Does a sum of classical squares stay positive?

(a) On the line, with [x, p] = i, let H be the Weyl-ordered operator with the symbol h = (3x² + p²)² + (1/2)(x² − 1)². Prove or refute the claim H ≥ 0, and enclose E₀, the infimum of ⟨H⟩.
(b) As in (a), with h = (3x² + p²)² + (x² − 1)².
(c) As in (a), with h = (3x² + p²)² + 4(x² − 1)².

Bounds are rounded outwards (lower ones down, upper ones up). Gaps and percentages come from the rounded numbers as printed.

(a) Expanded, h = 19x⁴/2 + 6x²p² + p⁴ − x² + 1/2. Weyl ordering turns x²p² into px²p − 1/2. So H = p⁴ + 6px²p + (19/2)x⁴ − x² − 5/2.

H is real, so take ψ real. Products are reduced by parts: ∫fψψ′ = −½∫f′ψ², ∫fψ′ψ″ = −½∫f′ψ′² and ∫fψψ″ = ∫(½f″ψ² − fψ′²).

The squares
  ‖ψ″ − 3x²ψ + (5/3)ψ‖² = ⟨p⁴ + 6px²p − (10/3)p² + 9x⁴ − 10x² − 29/9⟩
  (1/2)‖x²ψ − (2/3)ψ‖² = ⟨(1/2)x⁴ − (2/3)x² + 2/9⟩
  (10/3)‖ψ′ + (17/10)xψ‖² = ⟨(10/3)p² + (289/30)x² − 17/3⟩
  (1/30)‖xψ‖² = ⟨(1/30)x²⟩
add up to ⟨H − 37/6⟩, so E₀ ≥ 37/6 > 6.166.

Mixing xψ′ into the squares does better:
  ‖ψ″ + (46/15)x²ψ + (52/15)xψ′ + (26/15)ψ‖² = ⟨p⁴ + (1324/225)px²p − (104/15)p² + (2116/225)x⁴ − (4784/225)x² + 704/225⟩
  (43/450)‖x²ψ + (46/43)xψ′ − (7/43)ψ‖² = ⟨(1058/9675)px²p + (43/450)x⁴ − (76/225)x² + 371/19350⟩
  (4/645)‖xψ′ + (5/4)ψ‖² = ⟨(4/645)px²p + 1/516⟩
  (104/15)‖ψ′ + (179/104)xψ‖² = ⟨(104/15)p² + (32041/1560)x² − 179/15⟩
  (19/312)‖xψ‖² = ⟨(19/312)x²⟩
These add up to ⟨H − 377/60⟩, so E₀ ≥ 377/60 > 6.283.

The state e^(−5x²/6) has ⟨p⁴⟩ = 25/12, ⟨px²p⟩ = 3/4, ⟨x⁴⟩ = 27/100 and ⟨x²⟩ = 3/10, so E₀ ≤ 25/12 + 9/2 + 513/200 − 3/10 − 5/2 = 3809/600 < 6.349.

So 6.283 ≤ E₀ ≤ 6.349, a gap of 1.0% of |E₀|. Numerically (uncertified) E₀ ≈ 6.3361. On the same scale the lower bounds 6.166 and 6.283 miss it by 2.7% and 0.84%, and the upper by 0.20%. The claim holds here. It can fail: the symbol x²p² gives px²p − 1/2, whose infimum is −1/4.

(b) Expanded, h = 10x⁴ + 6x²p² + p⁴ − 2x² + 1. So H = p⁴ + 6px²p + 10x⁴ − 2x² − 2.

The squares
  ‖ψ″ − 3x²ψ + (5/3)ψ‖² = ⟨p⁴ + 6px²p − (10/3)p² + 9x⁴ − 10x² − 29/9⟩
  ‖x²ψ − (1/3)ψ‖² = ⟨x⁴ − (2/3)x² + 1/9⟩
  (10/3)‖ψ′ + (8/5)xψ‖² = ⟨(10/3)p² + (128/15)x² − 16/3⟩
  (2/15)‖xψ‖² = ⟨(2/15)x²⟩
add up to ⟨H − 58/9⟩, so E₀ ≥ 58/9 > 6.444.

The state e^(−5x²/6) has ⟨p⁴⟩ = 25/12, ⟨px²p⟩ = 3/4, ⟨x⁴⟩ = 27/100 and ⟨x²⟩ = 3/10, so E₀ ≤ 25/12 + 9/2 + 27/10 − 3/5 − 2 = 401/60 < 6.684.

So 6.444 ≤ E₀ ≤ 6.684, a gap of 3.6% of |E₀|. Numerically (uncertified) E₀ ≈ 6.6718. On the same scale the lower bound misses it by 3.4%, and the upper by 0.18%. The claim holds here.

(c) Expanded, h = 13x⁴ + 6x²p² + p⁴ − 8x² + 4. So H = p⁴ + 6px²p + 13x⁴ − 8x² + 1.

The squares
  ‖ψ″ − 3x²ψ + (9/5)ψ‖² = ⟨p⁴ + 6px²p − (18/5)p² + 9x⁴ − (54/5)x² − 69/25⟩
  4‖x²ψ − (2/5)ψ‖² = ⟨4x⁴ − (16/5)x² + 16/25⟩
  (18/5)‖ψ′ + (23/18)xψ‖² = ⟨(18/5)p² + (529/90)x² − 23/5⟩
  (11/90)‖xψ‖² = ⟨(11/90)x²⟩
add up to ⟨H − 193/25⟩, so E₀ ≥ 193/25 = 7.72.

The state e^(−5x²/6) has ⟨p⁴⟩ = 25/12, ⟨px²p⟩ = 3/4, ⟨x⁴⟩ = 27/100 and ⟨x²⟩ = 3/10, so E₀ ≤ 25/12 + 9/2 + 351/100 − 12/5 + 1 = 652/75 < 8.694.

So 7.720 ≤ E₀ ≤ 8.694, a gap of 11% of |E₀|. Numerically (uncertified) E₀ ≈ 8.6772. On the same scale the lower bound misses it by 11%, and the upper by 0.19%. The claim holds here.